Partition function of an Ising spin glass on a 2×2×3 cubic block

Spins σ = ±1 on sites a to l have H = −ΣJσσ′ over 20 bonds.
J = 1: ab, ac, ae, bd, bf, cd, dh, eg, ei, fj, gh, gk, ik, jl, kl
J = −1: cg, ef, fh, hl, ij
Bound ln Z at kT = 2.

Bounds are rounded outwards (lower ones down, upper ones up), and the gaps between them come from the printed numbers.

As a trial state, keep only the tree ab, bd, cd, cg, ef, eg, ei, fh, fj, gk, jl. Correlations multiply along it, with t = tanh(1/2) = 0.4621, so the other bonds' J⟨σσ⟩ are: ac via bd, t³; ae via bdcg, −t⁵; bf via dcge, t⁵; dh via cgef, −t⁵; gh via ef, t³; hl via fj, t³; ij via ef, t³; ik via eg, t³; kl via gefj, −t⁵. Gibbs–Bogoliubov adds (5t³ − 2t⁵)/T to 12 ln 2 + 11 ln cosh(1/2), so ln Z ≥ 9.864. Retuning the tree's correlations gives 10.024, with ei moving most, to 0.74.

If a random tree contains each bond with probability ρ, then H is the mean of tree models with couplings J/ρ, and convexity bounds ln Z from above. With the two trees
ac, ae, bf, cg, dh, ei, fj, gh, ik, jl, kl
ab, bd, bf, cd, ef, eg, ei, fh, gk, hl, ij
equally likely, ln Z ≤ 12 ln 2 + 9 ln cosh(1) + 2 ln cosh(1/2) ≤ 12.463. Over all 31,500 spanning trees, ρ is the effective resistance: 67/140 on ef, eg, fh, gh; 59/105 on ae, bf, cg, dh, ei, fj, gk, hl; 241/420 on ab, ac, bd, cd, ij, ik, jl, kl. That gives 12.358.

Any n sites can hold Σρ ≤ n − 1, and within that limit the best ρ evens out |J|/ρ. The densest part is the whole graph, with Σ|J| = 20 for eleven tree bonds. So ln Z ≤ 12 ln 2 + 11 ln cosh(10/11) ≤ 12.348, whatever the signs.

Splitting Z by the relative signs of some spins merges them into one, which feels the sum of their fields. Each line bounds one branch's ln Z with its own best ρ, after any constant ΣJσσ′/T among the merged spins.
a = f: field 2b + c − h + j; 11 ln 2 + ln cosh(1) + 9 ln cosh(8/9) ≤ 11.226
a = −f: field c + 2e + h − j; 11 ln 2 + ln cosh(1) + 8 ln cosh(15/16) + ln cosh(1/2) ≤ 11.275
a = f = g: field 2b + e + j + k; 10 ln 2 + ln cosh(1) + 5 ln cosh(4/5) + 2 ln cosh(3/4) + ln cosh(1/2) ≤ 9.4557
a = f = −g: field 2b + 2c − e − 2h + j − k; 10 ln 2 + 4 ln cosh(9/8) + 5 ln cosh(9/10) ≤ 10.8589
a = −f = g: field 3e + 2h − j + k; 10 ln 2 + ln cosh(3/2) + 5 ln cosh(1) + 3 ln cosh(1/2) ≤ 10.3162
a = −f = −g: field 2c + e − j − k; 10 ln 2 + ln cosh(1) + 5 ln cosh(4/5) + 2 ln cosh(3/4) + ln cosh(1/2) ≤ 9.4557
a = f = g = l: field 2b + e − h + 2j + 2k; 9 ln 2 + 5 ln cosh(1) + 2 ln cosh(3/4) + ln cosh(1/2) ≤ 9.0439
a = f = g = −l: field 2b + e + h; 9 ln 2 + ln cosh(1) + 2 ln cosh(3/4) + 5 ln cosh(1/2) ≤ 7.7893
a = f = −g = l: field 2b + 2c − e − 3h + 2j; 9 ln 2 + ln cosh(3/2) + 3 ln cosh(7/6) + ln cosh(1) + 2 ln cosh(3/4) + ln cosh(1/2) ≤ 9.8625
a = f = −g = −l: field 2b + 2c − e − h − 2k; 9 ln 2 + 5 ln cosh(1) + 2 ln cosh(3/4) + ln cosh(1/2) ≤ 9.0439
a = −f = g = l: field 3e + h + 2k; 9 ln 2 + ln cosh(3/2) + 2 ln cosh(1) + 5 ln cosh(1/2) ≤ 8.5619
a = −f = g = −l: field 3e + 3h − 2j; 9 ln 2 + 2 ln cosh(3/2) + 2 ln cosh(1) + 4 ln cosh(1/2) ≤ 9.2973
a = −f = −g = l: field 2c + e − h; 9 ln 2 + ln cosh(1) + 2 ln cosh(3/4) + 5 ln cosh(1/2) ≤ 7.7893
a = −f = −g = −l: field 2c + e + h − 2j − 2k; 9 ln 2 + 5 ln cosh(1) + 2 ln cosh(3/4) + ln cosh(1/2) ≤ 9.0439
The table sums Z over these branches and those of further splits, giving each its own retuned tree for the lower bound. The spins are picked greedily for the upper bound, in an untimed search. Gaps are relative to ln Z − 12 ln 2, which by enumeration is 2.334.
spins merged | ln Z ≥ | ln Z ≤ | gap | time
af | 10.199 | 11.944 | 75% | 0.1 s
afg | 10.395 | 11.588 | 51% | 0.2 s
afgl | 10.542 | 11.091 | 24% | 0.2 s
afgld | 10.596 | 10.826 | 9.9% | 0.3 s
afgldi | 10.652 | 10.653 | 0.043% | 0.1 s

Of eleven rings of 4 bonds, abfe, acge, bdhf, cdhg, ghlk and ijlk are frustrated. Enumeration gives the levels −14 (×4), −12 (×20), −10 (×60), −8 (×152), … and ln Z = 10.652. Bethe's choice ρ = 1 gives 10.720, which the bounds already show to be too high. At other temperatures, without branching, ln Z is bounded as follows.
T | tree ≥ | exact | reweighted ≤
8 | 8.40 | 8.47 | 8.60
4 | 8.67 | 8.93 | 9.42
1 | 15.71 | 16.12 | 20.98
1/2 | 29.42 | 29.48 | 40.71